Closed-form bounds for a 12-site piece of the square lattice in the Hubbard model

The sites, with one orbital each, lie on a square grid:

 1   2   3
     4   5   6   7
         8   9  10
        11  12

The 15 nearest-neighbour bonds are 1–2–3, 4–5–6–7, 8–9–10, 11–12, 2–4, 3–5, 5–8, 6–9, 7–10, 8–11 and 9–12. The Hamiltonian is H = −t Σ hᵢⱼ + U Σ nᵢ↑nᵢ↓, where hᵢⱼ = Σσ (c†ᵢσ cⱼσ + h.c.) hops along a bond. Here t = 1 and U = 4, so energies are in units of t.

We bracket E₀, the lowest energy of this finite lattice model with 12 electrons, from the bond graph and its spectrum. Working figures are rounded, while bounds come from interval arithmetic.

Bounds are rounded outwards (lower ones down, upper ones up), and working figures to the nearest. Gaps and percentages come from the printed bounds.

The graph is bipartite, with the seven sites 1, 3, 4, 6, 8, 10 and 12 on one sublattice and five on the other, so by Lieb's theorem the ground state has spin 1. Its adjacency matrix A has four zero eigenvalues, and the others are ±x, where y = x² solves y⁴ − 15y³ + 70y² − 118y + 60 = 0. So x = 2.8154, 2.0408, 1.4142 and 0.9533. Dropping the repulsion gives E₀ ≥ −2Σx ≥ −14.448.

Langer and Mattis's bound splits H − 12 by spin, into two copies of Tσ + Σsᵢ(nᵢσ − ½), where Tσ is one spin's hopping and sᵢ = 2nᵢ,−σ − 1 = ±1 is conserved. With s the diagonal matrix of those signs, each is at least −½tr√(A² + 1 − (As + sA)). Changing sign on one sublattice reverses only the last term, so by concavity it can be dropped:
E₀ ≥ 12 − tr√(A² + 1) ≈ 12 − 2(2.9877 + 2.2726 + 1.7320 + 1.3816) − 4×1 = −8.7478, and the certified bound is E₀ ≥ −8.748.

Counting closed walks avoids the eigenvalues. From tr A² = 30, Jensen's inequality gives E₀ ≥ 12 − 12√(5/2 + 1) ≥ −10.450. The graph has 15 bonds, 27 two-bond paths, 46 three-bond paths, 11 three-armed stars, four 4-cycles, 15 tailed 4-cycles and two 6-cycles, so tr A⁴ = 2×15 + 4×27 + 8×4 = 170 and tr A⁶ = 2×15 + 12×27 + 6×46 + 12×11 + 48×4 + 12×15 + 12×2 = 1158. The Gauss rule with these moments of y = x² has nodes at the roots of 285y² − 2199y + 1460, 0.7337 and 6.9821, with weights 8.6078 and 3.3922. It can only overestimate √(y + 1), whose fourth derivative is negative, so E₀ ≥ −8.918, which recovers 90% of the 1.702 that Jensen lost.

For upper bounds, let the two spins fill the negative levels of −A with opposite staggered potentials ±Δ. At Δ = 1.6, with ω = √(x² + Δ²), each eigenvalue ±x contributes −x²/ω to the hopping energy and Δ/ω to the total staggered moment.

x | eigenvalues | ω | x²/ω | Δ/ω
2.8154 | 2 | 3.238 | 2.448 | 0.494
2.0408 | 2 | 2.593 | 1.606 | 0.617
1.4142 | 2 | 2.135 | 0.937 | 0.749
0.9533 | 2 | 1.862 | 0.488 | 0.859
0.0000 | 4 | 1.600 | 0.000 | 1.000

The hopping energy is −10.958, and the moment per site is m = 0.7865. Each site's double occupancy is (1 − mᵢ²)/4, and uneven moments only lower the total, so this spin-density wave's repulsion is at most 12(1 − m²) ≈ 4.577, and E₀ ≤ −6.380. A self-consistent unrestricted determinant reaches −6.425, with |n↑ − n↓| = 0.88 (1), 0.83 (3, 4), 0.81 (10, 12), 0.80 (7, 11), 0.75 (6, 8), 0.70 (2), 0.69 (9) and 0.65 (5) on the sites in brackets.

A product of singlets puts the two-electron ground state on 2–4, 5–6, 7–10, 8–11 and 9–12 (2 − √8 = −0.8284 each), and leaves one electron on each of sites 1 and 3. The other 10 bonds average to zero, so E₀ ≤ −4.142.

With the unrestricted determinant, −8.748 ≤ E₀ ≤ −6.425, a gap of 36% of that state's binding energy from separate sites. Redoing the closed-form constructions at other U gives:

U | E₀ ≥ | ≤ spin-density wave | ≤ product of singlets | gap to the best of these
0.5 | −13.488 | −13.134 | −8.827 | 2.7%
1 | −12.609 | −11.871 | −7.807 | 6.2%
2 | −11.075 | −9.582 | −6.180 | 16%
8 | −5.952 | −3.578 | −2.360 | 66%
16 | −3.474 | −1.852 | −1.231 | 88%